⁷⁵Rb in the p3/2–f5/2–p1/2 shell model with a surface delta force, spin 5/2

⁷⁵Rb is modelled as nine protons and ten neutrons outside an inert ⁵⁶Ni core, in the finite basis of the orbits 1p3/2, 0f5/2 and 1p1/2 at ε = 0, 0.8 and 1.1 MeV. They interact only through the surface delta force −4πA δ(Ω₁₂), with all radial integrals set to 1 and A = 0.4 MeV. Bound E, the lowest of the 400 levels with spin I = 5/2.

Bounds are rounded outwards (lower ones down, upper ones up). Gaps come from the printed numbers, and each set of other percentages is rounded to sum to 100%, counting any unlisted rest.

Diagonal elements of the interaction V, in MeV:
p3/2–p3/2, J = 0…3: −0.80, −0.48, −0.16, −0.48
p3/2–f5/2, J = 1…4: −1.44, −0.57, −0.30, −0.57 (T = 0) and 0, −0.14, 0, −0.46 (T = 1)
p3/2–p1/2, J = 1, 2: −0.80, −0.48 (T = 0) and 0, −0.32 (T = 1)
f5/2–f5/2, J = 0…5: −1.20, −0.65, −0.27, −0.37, −0.11, −0.57
f5/2–p1/2, J = 2, 3: −0.32, −0.80 (T = 0) and −0.48, 0 (T = 1)
p1/2–p1/2, J = 0, 1: −0.40, −0.40
Between J = 0 pairs in p3/2, f5/2, p1/2, V ≈ [−0.80, −0.98, −0.57; −0.98, −1.20, −0.69; −0.57, −0.69, −0.40].

Average over all determinants of protons (p3/2)⁴ (f5/2)⁵, neutrons (p3/2)⁴ (f5/2)⁶. Pair counts times means of the unrounded V, isospin 0 then 1, are 10·(−0.480) + 18·(−0.267) for p3/2–p3/2, 22·(−0.600) + 66·(−0.200) for p3/2–f5/2 and 17.5·(−0.514) + 37.5·(−0.240) for f5/2–f5/2. With Σε = 8.8, this centroid, taken without regard to spin, is −45.20.

H is the sum over 171 pairs of V + (ε₁ + ε₂)/18, whose lowest eigenvalues, with their (J, T), are at least −2.337 (0, 1), −2.336 (1, 0), −1.326 (1, 0), −1.308 (2, 0) and −1.299 (2, 1). So E ≥ 171·(−2.337) ≥ −399.63. By Sasaki's bound one pair state holds at most (19 − 1)/2 = 9 pairs, so filling the multiplets gives E ≥ 27·(−2.337) + 27·(−2.336) + 27·(−1.326) + 45·(−1.308) + 45·(−1.299) ≥ −279.29.

Minimizing ⟨H⟩ over two-body density matrices that obey necessary conditions gives a lower bound. Coupled to good angular momentum, the matrix has 63 entries, with ⟨I²⟩ = 35/4 (which fixes the spin only on average) and ⟨T²⟩ ≥ 3/4. D, Q and G require ⟨O†O⟩ ≥ 0 for O = aa, a†a† and a†a, and T1 and T2 require ⟨O†O + OO†⟩ ≥ 0 for a†a†a† and a†a†a, in blocks labelled by the rank and isospin of O. Where a row's optimum clearly violates a block not yet imposed, one is named.
conditions | blocks, largest size | E ≥ | gap | violated eigenvalue | time
D | 10, 5 | −258.24 | 4135% | G(1, 0): −17 | 20 ms
DQ | 20, 5 | −57.45 | 144% | G(1, 0): −0.69 | 30 ms
DG | 22, 8 | −54.94 | 94% | Q(2, 0): −0.18 | 40 ms
DQG | 32, 8 | −52.48 | 45% | T2(1/2, 1/2): −0.065 | 60 ms
+T1 | 45, 22 | −52.48 | 45% | T2(1/2, 1/2): −0.065 | 0.1 s
+T2 | 60, 66 | −51.51 | 25% | – | 0.8 s
From above, diagonalization (1,395 states, 0.2 s) gives −50.23. So −51.51 ≤ E ≤ −50.23 MeV, with the lower bound from the +T2 row, whose own certificate isn't printed. Gaps to that upper bound are shares of 5.03 MeV, the trial state's gain below the centroid.

In the trial state, the DQG certificate's squares make up its gap of 2.25 MeV (G 52%, Q 48%). Of its 12 G blocks, these matter most. Listed, from unrounded values, are the lowest eigenvalue at the DQ optimum, the MeV lost if the block is dropped, its squares' value in the trial state, and the main transitions in its leading square.
block | eigenvalue | loss | value | transitions
(1, 0) | −0.69 | 1.1 | 0.13 | 38% f5/2→p3/2, 35% p3/2→p3/2, 16% p3/2→f5/2
(2, 0) | −0.51 | 0.20 | 0.26 | 36% p1/2→p3/2, 29% p1/2→f5/2, 21% f5/2→p1/2
(1, 1) | −0.25 | 0.19 | 0.62 | 37% f5/2→p3/2, 23% f5/2→f5/2, 17% p1/2→p1/2
(3, 0) | −0.33 | 0.033 | 0.15 | 39% f5/2→f5/2, 27% p3/2→p3/2, 24% f5/2→p3/2

The orbits' occupations (uncertified), and the number of pairs in the fullest J = 0 isotriplet:
optimum | p3/2 | f5/2 | p1/2 | pairs
DQ | 7.04 | 9.12 | 2.85 | 7.69
DQG | 7.08 | 9.38 | 2.54 | 3.56
+T1 | 7.08 | 9.38 | 2.54 | 3.56
+T2 | 7.03 | 9.43 | 2.55 | 2.92
diagonalization | 7.21 | 9.35 | 2.44 | 2.77

The lowest level of each of these spins, with the same H, has these two lower bounds and upper bound:
I | DQG | +T2 | E ≤
1/2 | −53.04 | −51.93 | −50.05
3/2 | −52.84 | −51.78 | −50.29
5/2 | −52.48 | −51.51 | −50.23
7/2 | −51.98 | −51.10 | −49.64
9/2 | −51.32 | −50.53 | −49.16
11/2 | −50.47 | −49.71 | −48.17
13/2 | −49.42 | −48.64 | −47.25
These figures can't order I = 1/2, 5/2, 7/2 or 9/2 against I = 3/2. Above the I = 3/2 level, I = 11/2 lies at 0.58 to 3.61 and I = 13/2 lies at 1.65 to 4.53 MeV.